Ground-state phase diagram of the 3-state Potts model on the compressed body-centred tetragonal lattice

The infinite compressed body-centred tetragonal lattice consists of the integer points (x, y, z) with all three coordinates even or all odd, with metric R² = 2x² + 2y² + z². Each site has one of 3 colours s, and H = Σ J δ(sᵢ, sⱼ), counting each pair once, with couplings labelled by symmetry class.

class | R² | example | pairs per site
1 | 4 | (0,0,0) to (0,0,2) | 1
2 | 5 | (0,0,0) to (1,1,1) | 4
5 | 13 | (0,0,0) to (1,1,3) | 4

Bound the ground-state energy per site, E₀, for all real J₁, J₂ and J₅.

With spatial averages P = ⟨δ(sᵢ, sⱼ)⟩, the energy per site is E = J₁P₁ + 4J₂P₂ + 4J₅P₅. An inequality that holds in every state of a small cluster can be averaged over all the cluster's symmetry images. That makes it a linear constraint on these moments in any configuration, periodic or not. Below, a, b, c, … are the values on a cluster's sites, in order, and brackets give the classes of their pairs.

On the triangle a (0,0,−2), b (0,0,0), c (1,1,1) [ab in class 1; bc in 2; ac in 5], weights 1, −1, 1 give ⟨Σ N²⟩ = 3 − 2P₁ − 2P₂ + 2P₅ ≥ 1, or L₁ = 1 − P₁ − P₂ + P₅ ≥ 0. Here N is the total weight of the sites of one colour, and 3 integers with a given sum have the least Σ N² when as equal as possible.
On the sites of L₁, weights −1, 1, 1 give ⟨Σ N²⟩ = 3 − 2P₁ + 2P₂ − 2P₅ ≥ 1, or L₂ = 1 − P₁ + P₂ − P₅ ≥ 0.
On the triangle a (0,0,0), b (1,1,1), c (0,0,2) [ac in 1; ab, bc in 2], weights 1, −1, 1 give ⟨Σ N²⟩ = 3 + 2P₁ − 4P₂ ≥ 1, or L₃ = 1 + P₁ − 2P₂ ≥ 0.
On the sites of L₁, weights 1, 1, −1 give ⟨Σ N²⟩ = 3 + 2P₁ − 2P₂ − 2P₅ ≥ 1, or L₄ = 1 + P₁ − P₂ − P₅ ≥ 0.
On the parallelogram a (1,1,−1), b (0,0,0), c (1,1,1), d (0,0,2) [ac, bd in 1; ab, bc, cd in 2; ad in 5], unit weights give ⟨Σ N²⟩ = 4 + 4P₁ + 6P₂ + 2P₅ ≥ 4+1+1, or L₅ = −1 + 2P₁ + 3P₂ + P₅ ≥ 0.

These, with the obvious P₁ ≥ 0, P₂ ≥ 0 and P₅ ≥ 0, enclose a polytope with 8 vertices. As E is linear, its least value at a vertex bounds E₀ from below.

vertex | k with Lₖ = 0 | P₁ | P₂ | P₅ | E
I | 1, 2, 3, 4 | 1 | 1 | 1 | J₁ + 4J₂ + 4J₅
II | 1, 2 | 1 | 0 | 0 | J₁
III | 3, 4 | 0 | 1/2 | 1/2 | 2J₂ + 2J₅
IV | 3 | 0 | 1/2 | 0 | 2J₂
V | 2, 4, 5 | 0 | 0 | 1 | 4J₅
VI | 5 | 1/2 | 0 | 0 | J₁/2
VII | 1, 3 | 1/3 | 2/3 | 0 | (J₁ + 8J₂)/3
VIII | 5 | 0 | 1/3 | 0 | 4J₂/3

Periodic structures realize these:
I: colour 1 everywhere.
II: colour 1 where x ≡ 0 mod 2; otherwise colour 2 (2-site cell).
III: colour 1 where x − z ≡ 0 mod 4; otherwise colour 2 (2-site cell).
IV: colour 1 where x − z ≡ 0 mod 3; colour 2 for 2; otherwise colour 3 (3-site cell).
V: colour 1 where z ≡ 0 mod 3; colour 2 for 2; otherwise colour 3 (3-site cell).
VI: colour 1 where z ≡ 0 mod 4; colour 2 for 2; otherwise colour 3 (4-site cell).
VII: colour 1 where z ≡ 0, 1, 2 mod 6; otherwise colour 2 (6-site cell).
VIII: colour 1 where z ≡ 0, 1, 5 mod 9; colour 2 for 2, 6, 7; otherwise colour 3 (9-site cell).

As all 8 are realized, the bound is always exact. A realized vertex is a ground state wherever no adjacent vertex (in brackets) is lower, for example:
II: J₂ + J₅ ≥ 0 (I), 4J₅ ≥ J₁ (V), J₁ ≤ 0 (VI), 4J₂ ≥ J₁ (VII).
III: J₁ + 2J₂ + 2J₅ ≥ 0 (I), J₅ ≤ 0 (IV), J₅ ≥ J₂ (V).
IV: J₅ ≥ 0 (III), J₁ + 2J₂ ≥ 0 (VII), J₂ ≤ 0 (VIII).
V: J₁ + 4J₂ ≥ 0 (I), J₁ ≥ 4J₅ (II), J₂ ≥ J₅ (III), J₁ ≥ 8J₅ (VI), J₂ ≥ 3J₅ (VIII).
VI: J₁ ≥ 0 (II), 8J₅ ≥ J₁ (V), 8J₂ ≥ 3J₁ (VIII).
VII: J₁ + 2J₂ + 6J₅ ≥ 0 (I), J₁ ≥ 4J₂ (II), J₁ + 2J₂ ≤ 0 (IV).
VIII: J₂ ≥ 0 (IV), 3J₅ ≥ J₂ (V), 3J₁ ≥ 8J₂ (VI).

The last table starts from the box in which each moment has its own range, and admits the Lₖ by cluster size. It counts the region's vertices and those that a structure realizes. The searches whose results were kept took 0.4 s.

inequalities | vertices | realized | relative volume
none | 8 | 3 | 2.48
up to 3 sites | 7 | 6 | 1.07
up to 4 sites | 8 | 8 | 1.00